A ladder of bounds on the lowest ¹A₁, ³A₁ and ³E levels of HeH₄⁴⁺ (trigonal bipyramid, R = 3 bohr)

Two electrons move in the continuum around fixed nuclei: He and H(1) are the poles of a trigonal bipyramid with every edge R, and H(2), H(3) and H(4) go round its equator, where R = 3. In atomic units Ĥ = h₁ + h₂ + 1/r₁₂, with h = −∇²/2 − 2/r_He − 1/r_H(1) − 1/r_H(2) − 1/r_H(3) − 1/r_H(4). Energies omit the nuclear repulsion, 6·1/3 + 3·2/3 + 2/4.899 ≈ 4.408. The point group is C3v, with He at (0, 0, 2.04), H(1) at (0, 0, −2.86) and H(2) at (1.73, 0, −0.41) and the others placed by symmetry. In each of the sectors ¹A₁ (totally symmetric), ³A₁ and ³E (transforming like x), the levels are E₀ ≤ E₁ ≤ …, with each multiplet counted once. Enclose E₀.

Bounds are rounded outwards (lower ones and ρ down, upper ones up). Percentage gaps come from the printed numbers.

The simplest bound unites the centres. With the hydrogen-like g_A = −∇²/2 − 6/r_A, h = (1/3)g_He + (1/6)g_H(1) + (1/6)g_H(2) + (1/6)g_H(3) + (1/6)g_H(4), so dropping the repulsion and filling each g's shells gives at least −36 for singlets (1s²) and −22.5 for triplets (1s 2s). The states of h below −0.756 are counted by the eigenvalues above 1 of its Birman–Schwinger kernel. Expanding that in 1925 Sturmians, with a bound on the rest, shows that eigenvalue number 32 is at most 0.983, so there are only 31: 12×a₁ + 9×e + a₂. Gaussian orbitals |i⟩ approximate those, and 3×a₁ + 2×e more allow for correlation. Bounds on their residuals prove h ≥ Σ eᵢ|i⟩⟨i| − 0.756(1 − P), where P projects on all 38. These are the main ones used below, with their radius about the centre of charge, their mean inverse distance from each kind of centre (which shows where they sit) and their e:

orbital | √⟨r²⟩ | ⟨1/r_He⟩ | ⟨1/r_H(1)⟩ | ⟨1/r_H(2)⟩ | e
1a₁ | 2.13 | 1.96 | 0.21 | 0.34 | −3.2278
2a₁ | 1.84 | 0.45 | 0.41 | 0.58 | −2.4012
1e | 2.15 | 0.37 | 0.32 | 0.61 | −2.0376
3a₁ | 2.73 | 0.33 | 0.93 | 0.38 | −1.8807
2e | 2.7 | 0.54 | 0.25 | 0.38 | −1.5361
4a₁ | 3.0 | 0.47 | 0.28 | 0.39 | −1.4835
5a₁ | 2.9 | 0.51 | 0.49 | 0.38 | −1.4169
3e | 2.9 | 0.31 | 0.32 | 0.40 | −1.3799

¹A₁ has 15·16/2 (a₁⊗a₁) + 11·12/2 (e⊗e) + 1·2/2 (a₂⊗a₂) = 187 configurations. ³A₁ has 15·14/2 (a₁⊗a₁) + 11·10/2 (e⊗e) = 160 configurations. ³E has 15·11 (a₁⊗e) + 11·10/2 (e⊗e) + 11·1 (e⊗a₂) = 231 configurations. Without repulsion a configuration has its bare energy, the sum of its e. A state with an electron outside P is only known to lie above −3.2278 − 0.756 = −3.9838, a ceiling on every bound from these orbitals. Bazley's projection restores part of the repulsion: by Cauchy–Schwarz, 1/r₁₂ is at least the operator that is (Q r₁₂ Q)⁻¹ on a set Q of configurations and 0 elsewhere, so that replacement lowers every level.

Alone in Q, a configuration is lifted by 1/⟨r₁₂⟩, which is less than its true ⟨1/r₁₂⟩, while the others stay at their bare energies. The lowest few are:

sector | configuration | bare | ⟨r₁₂⟩ | bare + 1/⟨r₁₂⟩ | ⟨1/r₁₂⟩
¹A₁ | (1a₁)² | −3.2278 − 3.2278 = −6.4556 | 1.131 | −5.57 | 1.22
¹A₁ | 1a₁ 2a₁ | −3.2278 − 2.4012 = −5.6290 | 2.849 | −5.28 | 0.453
¹A₁ | 1a₁ 3a₁ | −3.2278 − 1.8807 = −5.1085 | 4.085 | −4.86 | 0.331
¹A₁ | (2a₁)² | −2.4012 − 2.4012 = −4.8024 | 2.344 | −4.38 | 0.548
³A₁ | 1a₁ 2a₁ | −3.2278 − 2.4012 = −5.6290 | 2.970 | −5.29 | 0.378
³A₁ | 1a₁ 3a₁ | −3.2278 − 1.8807 = −5.1085 | 4.129 | −4.87 | 0.291
³A₁ | 1a₁ 4a₁ | −3.2278 − 1.4835 = −4.7113 | 2.941 | −4.37 | 0.425
³A₁ | 1a₁ 5a₁ | −3.2278 − 1.4169 = −4.6447 | 3.283 | −4.34 | 0.391
³E | 1a₁ 1e | −3.2278 − 2.0376 = −5.2654 | 3.014 | −4.93 | 0.369
³E | 1a₁ 2e | −3.2278 − 1.5361 = −4.7639 | 2.616 | −4.38 | 0.474
³E | 1a₁ 3e | −3.2278 − 1.3799 = −4.6077 | 3.621 | −4.33 | 0.311
³E | 2a₁ 1e | −2.4012 − 2.0376 = −4.4388 | 2.989 | −4.10 | 0.375

With Q made of all configurations of the lowest orbitals (61 s in all), each sector's first two levels are bounded as follows:

orbitals | size of Q in ¹A₁ | E₀ ≥ | E₁ ≥ | size of Q in ³A₁ | E₀ ≥ | E₁ ≥ | size of Q in ³E | E₀ ≥ | E₁ ≥
1 | 1 | −5.6290 | −5.5714 | 0 | −5.6290 | −5.1085 | 0 | −5.2654 | −4.7639
2 | 3 | −5.5749 | −5.2380 | 1 | −5.2924 | −5.1085 | 0 | −5.2654 | −4.7639
4 | 4 | −5.5743 | −5.2369 | 1 | −5.2924 | −5.1085 | 2 | −4.9336 | −4.7639
5 | 7 | −5.5726 | −5.2291 | 3 | −5.2867 | −4.8505 | 3 | −4.9335 | −4.7639
8 | 13 | −5.5648 | −5.2247 | 7 | −5.2805 | −4.8477 | 9 | −4.9269 | −4.6077
12 | 27 | −5.5503 | −5.2143 | 18 | −5.2777 | −4.8397 | 21 | −4.9254 | −4.3851
18 | 51 | −5.5476 | −5.2125 | 38 | −5.2771 | −4.8377 | 50 | −4.9219 | −4.3582
31 | 124 | −5.5408 | −5.2092 | 102 | −5.2758 | −4.8367 | 153 | −4.9201 | −4.3517
34 | 147 | −5.5345 | −5.2078 | 123 | −5.2753 | −4.8363 | 185 | −4.9190 | −4.3474
38 | 187 | −5.5069 | −5.1952 | 160 | −5.2735 | −4.8349 | 231 | −4.9179 | −4.3447

For a normalized ψ of K symmetrized correlated Gaussians, λ = ⟨Ĥ⟩ is an upper bound and r = (Ĥ − λ)ψ is the residual. If λ < ρ ≤ E₁, then (Ĥ − E₀)(Ĥ − ρ) ≥ 0, which gives Temple's E₀ ≥ λ − ‖r‖²/(ρ − λ). Even with half its kinetic energy, h is certified to stay above −6.7. So with T the electrons' kinetic energy and any s > 0, Ĥ + c ≥ (T + s)/2 for c = 13.4 + s/2. Dividing the product by Ĥ + c discounts the residual's short wavelengths, and gives the weighted bound E₀ ≥ λ − μ(ρ + c)/(ρ − λ) for a certified μ ≥ 2⟨r|(T + s)⁻¹|r⟩. Both norms are rounded up far enough to cover the rounding of λ.

¹A₁ has ρ = −5.196, s = 5 and c = 15.9:

K | λ | ‖r‖² | μ | Temple's bound | weighted bound | seconds
2 | −5.291 | 5.94 | 0.167 | −67.9 | −24.108 | 0.2
4 | −5.384 | 4.33 | 0.0765 | −28.5 | −9.740 | 0.4
8 | −5.426 | 3.02 | 0.0292 | −18.6 | −6.785 | 1.0
16 | −5.440 | 1.69 | 0.00864 | −12.37 | −5.820 | 2.4
32 | −5.4445 | 0.891 | 0.00140 | −9.04 | −5.5049 | 6.8
64 | −5.44517 | 0.316 | 0.000153 | −6.72 | −5.45175 | 23
128 | −5.445243 | 0.140 | 1.54×10⁻⁵ | −6.007 | −5.445905 | 87

In the last row ρ − λ = 0.249243, so the weighted bound subtracts 1.54×10⁻⁵·10.704/0.249243 ≤ 0.000662.

³A₁ has ρ = −4.835, s = 5 and c = 15.9:

K | λ | ‖r‖² | μ | Temple's bound | weighted bound | seconds
2 | −5.142 | 4.90 | 0.145 | −21.2 | −10.369 | 0.2
4 | −5.224 | 3.51 | 0.0492 | −14.25 | −6.624 | 0.4
8 | −5.250 | 2.53 | 0.0202 | −11.35 | −5.789 | 1.0
16 | −5.260 | 1.15 | 0.00528 | −7.97 | −5.398 | 2.5
32 | −5.2627 | 0.622 | 0.000966 | −6.72 | −5.2877 | 7.2
64 | −5.26316 | 0.307 | 0.000130 | −5.981 | −5.26652 | 24
128 | −5.263221 | 0.132 | 1.44×10⁻⁵ | −5.572 | −5.263594 | 88

In the last row ρ − λ = 0.428221, so the weighted bound subtracts 1.44×10⁻⁵·11.065/0.428221 ≤ 0.000373.

³E has ρ = −4.345, s = 5 and c = 15.9:

K | λ | ‖r‖² | μ | Temple's bound | weighted bound | seconds
2 | −4.771 | 4.96 | 0.163 | −16.5 | −9.193 | 0.2
4 | −4.870 | 3.62 | 0.0532 | −11.77 | −6.041 | 0.4
8 | −4.895 | 2.50 | 0.0154 | −9.45 | −5.219 | 1
16 | −4.9030 | 1.13 | 0.00386 | −6.93 | −4.9830 | 2.3
32 | −4.9051 | 0.613 | 0.000745 | −6.00 | −4.9205 | 6.6
64 | −4.90548 | 0.282 | 0.000128 | −5.409 | −4.90812 | 24
128 | −4.905540 | 0.110 | 2.36×10⁻⁵ | −5.102 | −4.906027 | 86

In the last row ρ − λ = 0.560540, so the weighted bound subtracts 2.36×10⁻⁵·11.555/0.560540 ≤ 0.000487.

Here are the lower bounds together. In brackets is each one's gap to the best upper bound, relative to the ionization energy (the ion's ground energy, from a separate trial function, less this level's upper bound: −3.221 + 5.445 = 2.224 for ¹A₁, −3.221 + 5.263 = 2.042 for ³A₁, −3.221 + 4.905 = 1.684 for ³E).

method | ¹A₁ | ³A₁ | ³E
united centres | −36 (1374%) | −22.5 (844%) | −22.5 (1045%)
bare | −6.4556 (45%) | −5.6290 (18%) | −5.2654 (21%)
Bazley, one configuration | −5.6290 (8.3%) | −5.2924 (1.4%) | −4.9336 (1.7%)
Bazley, 38 orbitals | −5.5069 (2.8%) | −5.2735 (0.50%) | −4.9179 (0.73%)
Temple | −6.007 (25%) | −5.572 (15%) | −5.102 (12%)
weighted | −5.445905 (0.030%) | −5.263594 (0.018%) | −4.906027 (0.029%)
E₀ ∈ | [−5.445905, −5.445243] | [−5.263594, −5.263221] | [−4.906027, −4.905540]

³A₁ − ¹A₁ is in [0.181649, 0.182684], and the first row whose bound on ³A₁ proves that order is "Bazley, one configuration". ³E − ¹A₁ is in [0.539216, 0.540365], and the first row whose bound on ³E proves that order is "bare". Adding at least 4.408 for the centres puts ¹A₁ above −1.038, at least 1.809 above separated ground-state He + H⁺ + H⁺ + H⁺ + H⁺ (at most −(2 − 5/16)² ≤ −2.847, by a screened 1s² trial function). Adding at least 4.408 for the centres puts ³A₁ above −0.856, at least 1.644 above separated ground-state He⁺ + H + H⁺ + H⁺ + H⁺ (−2 − 1/2 = −2.5). The lowest triplet is ³A₁, as the same methods give ³E ≥ −4.906027 and at least −3.9838 in every other sector. The last trial functions have these means, which are not bounds (Σ runs over the electrons, and equivalent centres are averaged):

state | kinetic energy | r₁₂ | 1/r₁₂ | Σ1/r_He | Σ1/r_H(1) | Σ1/r_H(2)
¹A₁ | 2.533 | 2.01 | 0.709 | 2.903 | 0.491 | 0.797
³A₁ | 2.511 | 3.26 | 0.339 | 2.351 | 0.679 | 0.911
³E | 2.762 | 3.23 | 0.338 | 2.301 | 0.541 | 0.954